An entropy bound for a polygonal well

(a) A particle in the plane has H = −∇² + N (ħ²/2m = 1), where N = max[−3x − 3y, 3x − 2y, 3x, 2y − 3x]. Enclose its lowest energy E₀.
(b) As in (a), with N = max[2y − 3x, −3x − 3y, 3x − 2y, 6x].

Bounds are rounded outwards (lower ones down, upper ones up). Percentage gaps come from the rounded numbers as printed.

(a) Cut the polygon N ≤ 1 into triangles from the origin. The polygon's sides are
  −3x − 3y = 1 from (−1/3, 0) to (1/15, −2/5): area 1/15, |∇N|² = 18
  3x − 2y = 1 from (1/15, −2/5) to (1/3, 0): area 1/15, |∇N|² = 13
  3x = 1 from (1/3, 0) to (1/3, 1): area 1/6, |∇N|² = 9
  2y − 3x = 1 from (1/3, 1) to (−1/3, 0): area 1/6, |∇N|² = 13
So its area is A = 1/15 + 1/15 + 1/6 + 1/6 = 7/15, and |∇N|² has the mean μ = (6/5 + 13/15 + 3/2 + 13/6)/(7/15) = 86/7.

The logarithmic Sobolev inequality and Gibbs's principle give βE₀ ≥ 2 + ln(πβ/Z) for every β > 0, where Z = ∫exp(−βN) = 2A/β². The best β makes the right side 3. The logarithmic Sobolev bound is E₀ ≥ 3(π/(2eA))^(1/3) = 3(15π/(14e))^(1/3) > 3.22.

The state exp(−aN²/2) has the energy μa + √(π/(4a)). The best width of the trial state gives E₀ ≤ 3(πμ/16)^(1/3) = 3(43π/56)^(1/3) < 4.03.

So 3.22 ≤ E₀ ≤ 4.03, a gap of 20% of the upper bound. A grid gives about 3.47 (uncertified).

(b) The polygon's sides are
  2y − 3x = 1 from (1/6, 3/4) to (−1/3, 0): area 1/8, |∇N|² = 13
  −3x − 3y = 1 from (−1/3, 0) to (1/15, −2/5): area 1/15, |∇N|² = 18
  3x − 2y = 1 from (1/15, −2/5) to (1/6, −1/4): area 1/40, |∇N|² = 13
  6x = 1 from (1/6, −1/4) to (1/6, 3/4): area 1/12, |∇N|² = 36
So its area is A = 1/8 + 1/15 + 1/40 + 1/12 = 3/10, and |∇N|² has the mean μ = (13/8 + 6/5 + 13/40 + 3)/(3/10) = 41/2.

The logarithmic Sobolev bound is E₀ ≥ 3(π/(2eA))^(1/3) = 3(5π/(3e))^(1/3) > 3.73.

The best width of the trial state gives E₀ ≤ 3(πμ/16)^(1/3) = 3(41π/32)^(1/3) < 4.78.

So 3.73 ≤ E₀ ≤ 4.78, a gap of 22% of the upper bound. A grid gives about 4.05 (uncertified).